Zero-point energy of ¹³⁸Ba⁸⁰Se from local energies

The ¹Σ⁺ state of ¹³⁸Ba⁸⁰Se, not rotating, is modelled in cm⁻¹ on the whole line by

H = −0.4798 d²/dx² + V, V = 31710y² + 1500y³ + 600y⁴, y = 1 − e⁻ˣ < 1.

Here x = 1.2(r − 2.691) for a bond length r in Å, and the reduced mass 50.596 u gives the kinetic coefficient K = 0.4798. V was fitted to CCSD(T)/def2-TZVPP energies from 2.42 to 3.06 Å (rms error 1 cm⁻¹ about its unrounded minimum) and made to keep a single well outside that range; the rounded numbers define H.

Enclose the lowest eigenvalue E₀, and test the spectroscopic formulas for ¹³⁸Ba⁸⁰Se against it. All claims are about this model, not about experiment.

Bounds, including any figure marked "at least", are rounded outwards (lower ones down, upper ones up). Slacks and percentages come from the printed numbers.

Expanding, V = 31710(x² − 0.9527x³ + 0.5313x⁴ + …). Perturbation theory then gives levels Y₀₀ + ωₑ(v + ½) − ωₑxₑ(v + ½)², with ωₑ = 2√(0.4798·31710) = 246.69380211, ωₑxₑ = 0.43415078 and Dunham's constant Y₀₀ = 0.00033255.

A Morse curve D(y − η)² has levels (2v + 1)√(KD)(1 − η) − K(v + ½)². With D = 30777.6 and η = −0.00011, V minus that curve is about −0.0003724 − 6.771y + 932.4y² + 1500y³ + 600y⁴, which is at least −0.013 (lowest at y = 0.004). So

E₀ ≥ √(0.4798·30777.6)·1.00011 − 0.4798/4 − 0.013 ≥ 121.40.

For A = d/dx + W(y), H = K A†A + U with U = V − KW² + K(1 − y)dW/dy, so E₀ ≥ min U. A linear W repeats the Morse comparison. A term wy² in W would cancel the 1500y³ at w ≈ 6.08, and keeps U bounded below for |w| < √(600/0.4798) = 35.4. Take

W = −0.47635 + 257.077y + 6.08y²,
U ≈ 123.23667 + 0.0001237y − 2.358y² + 0.1182y³ + 582.3y⁴.

U has minima 123.23427 at y = −0.045 and 123.23430 at y = 0.045, so E₀ ≥ 123.2342. That removes 99.8% of the Morse bound's slack. It is still 0.0045 under the best upper bound below, 123.2386897. In an uncertified grid solution the discarded K⟨A†A⟩ accounts for under 10⁻⁵ cm⁻¹, and the rest is the mean of U above the bound.

From above, take φ = exp(−256.54x − 257e⁻ˣ). Integrating by parts, 514⟨yⁿ⁺¹⟩ = (0.92 − n)⟨yⁿ⟩ + n⟨yⁿ⁻¹⟩, so ⟨y⟩ = 0.001790, ⟨y²⟩ = 0.0019452467, ⟨y³⟩ = 2.877×10⁻⁶ and ⟨y⁴⟩ = 1.134×10⁻⁵. The kinetic energy is 0.4798·256.54/2, and

E₀ ≤ ⟨H⟩ ≈ 61.543946 + 61.683773 + 0.004316 + 0.006805, at most 123.23885.

The local energy Hφ/φ ≈ 123.207 − 9.865y + 19.69y² + 1500y³ + 600y⁴ has variance σ² = 0.10305. Also V ≥ 30780(y + 0.0002)² − 0.1, which puts E₁ above 363.4. Temple's inequality, E₀ ≥ ⟨H⟩ − σ²/(E₁ − ⟨H⟩), then lowers ⟨H⟩ by 0.10305/(363.4 − 123.23885) ≈ 0.000429, to E₀ ≥ 123.23841.

Now multiply φ by a polynomial F(y). Any positive ψ gives Barta's bound E₀ ≥ min Hψ/ψ, which is the factorization with W = −ψ′/ψ; a linear program chooses F for it. Temple's bound uses the F of lowest energy (Ritz's). Each slack is the distance below 123.2386897, relative to the anharmonic shift |E₀ − ωₑ/2| = 0.108.

degree ≤ | Barta | slack | Temple | slack | Ritz (upper) | time
0 | −2261.42 | 2210000% | 123.23841 | 0.26% | 123.23885 | 200 ms
2 | −334.73 | 424000% | 123.23840 | 0.27% | 123.23883 | 400 ms
4 | 123.209 | 27% | 123.2386896 | 9.3×10⁻⁵% | 123.2386897 | 500 ms
6 | 123.23836 | 0.31% | 123.2386896 | 9.3×10⁻⁵% | 123.2386897 | 700 ms
8 | 123.2386885 | 0.0011% | 123.2386896 | 9.3×10⁻⁵% | 123.2386897 | 1.5 s

Barta's certificate for degree ≤ 6 is F = 1 + 0.016387y − 0.03196y² − 2.0464y³ − 2.168y⁴ − 1.46y⁵ + 5.56y⁶. Its local energy dips to 1678 at y = −1.572, 123.238386 at y = −0.084, 123.238363 at y = −0.006, 123.238363 at y = 0.069, 137.098551 at y = 0.748 and 2073 at y = 0.923, while φ has an rms width of 0.044 in y. Sturm's theorem shows that neither F nor (H − 123.23836)(Fφ)/φ has a root with y ≤ 1.

Barta's bound passes Temple's for φ alone at degree 8. For ¹³⁸Ba⁸⁰Se the best enclosure is 123.2386896 ≤ E₀ ≤ 123.2386897 cm⁻¹. Hence ωₑ/2 = 123.347 is too high by at least 0.10, ωₑ/2 − ωₑxₑ/4 = 123.238363 is too low by at least 0.00032 and ωₑ/2 − ωₑxₑ/4 + Y₀₀ = 123.23869591 is too high by at least 6.2×10⁻⁶.

Gaps and ratios use the printed bounds unless stated. Intermediate decimals and uncertified values are each rounded from full precision. The final lower bound is the table's at degree 4, and the worked certificates are lower rungs.